Exact dimer ground states of a spin-½ chain with two dimers per cell

Each cell n ∈ ℤ has spins aₙ, bₙ, cₙ and dₙ of length ½ (ħ = 1), in that order. With Tₙ = aₙ + bₙ and Uₙ = cₙ + dₙ,

H = D + λV, D = Σₙ [0.5 Tₙ² + 0.5 Uₙ²], V = Σₙ [dₙ·Tₙ₊₁ + cₙ·Tₙ + aₙ₊₁·Uₙ].

Singlets on these dimers have energy 0. Bracket the range −λ₋ ≤ λ ≤ λ₊ in which no state is lower.

Bounds are rounded outwards (lower ones down, upper ones up). Percentages come from the printed bounds.

If C is a spin, or a sum of spins, outside a dimer of total spin T, and has length at most ℓ, then −r T²/2 ≤ C·T ≤ ℓ T²/2, with r = 1 for ℓ = ½ and ℓ + 1 otherwise, the triplet being the worst case. H ≥ 0 as long as each dimer's term in D pays for its terms in λV.

For λ > 0, the terms of V, grouped by dimer, obey (dₙ₋₁ + cₙ)·Tₙ ≥ −2 Tₙ²/2 and aₙ₊₁·Uₙ ≥ −Uₙ²/2, so λ₊ ≥ 1/2. H is also the sum of the translates of

0.5 T₂² + 0.5 U₁² + λ[d₁·T₂ + c₂·T₂ + a₂·U₁],

which on c₁…c₂ first turns negative at |λ| = 0.6375 for total spin ½ and 1.1049 for 3/2 (and no sooner for any other), so λ₊ ≥ 0.637.

Any state with ⟨λV⟩ < 0 wins once |λ| > ⟨D⟩/|⟨V⟩|. Trial states that gained little or nothing are left out. As a product state that repeats every cell, couple b₁ with c₁ to a singlet, so that ⟨b₁·c₁⟩ = −3/4; likewise d₁ with a₂. Per cell this has ⟨D⟩ = 3/2 and ⟨V⟩ = −9/4, so λ₊ ≤ 2/3. Matrix-product states of bond dimension χ give λ₊ ≤ 1.6232/2.4919 ≤ 0.6514 (χ = 4) and 1.5387/2.3743 ≤ 0.6481 (χ = 8). Sharing each term among its copies in a cluster, equally or optimally, gives these lower bounds on λ₊:

best cluster tried of each length | equal shares | optimized | short of 0.6481 by | time
c₁…c₂ | 0.637 | 0.637 | 1.7% | 0.02 s
c₁…d₂ | 0.605 | 0.6443 | 0.59% | 0.03 s
a₁…c₂ | 0.533 | 0.6465 | 0.25% | 0.03 s
a₁…d₂ | 0.475 | 0.6467 | 0.22% | 0.05 s
a₁…a₃ | 0.543 | 0.6473 | 0.12% | 0.08 s
a₁…b₃ | 0.620 | 0.6476 | 0.077% | 0.2 s
a₁…c₃ | 0.576 | 0.6477 | 0.062% | 0.5 s
a₁…d₃ | 0.543 | 0.6478 | 0.046% | 3 s

So 0.6478 ≤ λ₊ ≤ 0.6481. The lower bound comes from the row a₁…d₃, and the upper from the state with χ = 8, by separate certificates that are not printed.

For λ < 0, the terms of −V, grouped by dimer, obey −(dₙ₋₁ + cₙ)·Tₙ ≥ −Tₙ²/2 and −aₙ₊₁·Uₙ ≥ −(1/2) Uₙ²/2, so λ₋ ≥ 1. H is also the sum of the translates of

0.5 T₂² + 0.5 U₁² + λ[d₁·T₂ + c₂·T₂ + a₂·U₁],

which on c₁…c₂ first turns negative at |λ| = 3.1375 for total spin ½, 1.2182 for 3/2 and 1.3333 for 5/2, so λ₋ ≥ 1.218.

As a product state that repeats every cell, point a₁, b₁, c₁, d₁ up. Per cell this has ⟨D⟩ = 2 and ⟨V⟩ = 3/2, so λ₋ ≤ 4/3. The best state of a finite run, with singlets elsewhere, gives λ₋ ≤ 1.3265 on c₁…d₃ (total spin 1) and 1.3100 on c₁…b₄ (1). Matrix-product states give λ₋ ≤ 1.26713/0.99354 ≤ 1.2754 (χ = 8), 1.17158/0.92306 ≤ 1.2693 (χ = 16) and 1.16870/0.92176 ≤ 1.268 (χ = 32). Clusters give these lower bounds on λ₋:

best cluster tried of each length | equal shares | optimized | short of 1.268 by | time
c₁…c₂ | 1.218 | 1.218 | 3.9% | 0.01 s
a₁…b₂ | 1.193 | 1.241 | 2.1% | 0.02 s
a₁…c₂ | 0.964 | 1.246 | 1.7% | 0.02 s
d₁…c₃ | 1.199 | 1.250 | 1.4% | 0.04 s
c₁…c₃ | 1.218 | 1.251 | 1.3% | 0.05 s
a₁…b₃ | 1.069 | 1.254 | 1.1% | 0.1 s
a₁…c₃ | 1.069 | 1.255 | 1.0% | 0.8 s
c₁…b₄ | 1.082 | 1.257 | 0.87% | 4 s

So 1.257 ≤ λ₋ ≤ 1.268. The lower bound comes from the row c₁…b₄, and the upper from the state with χ = 32, by separate certificates that are not printed.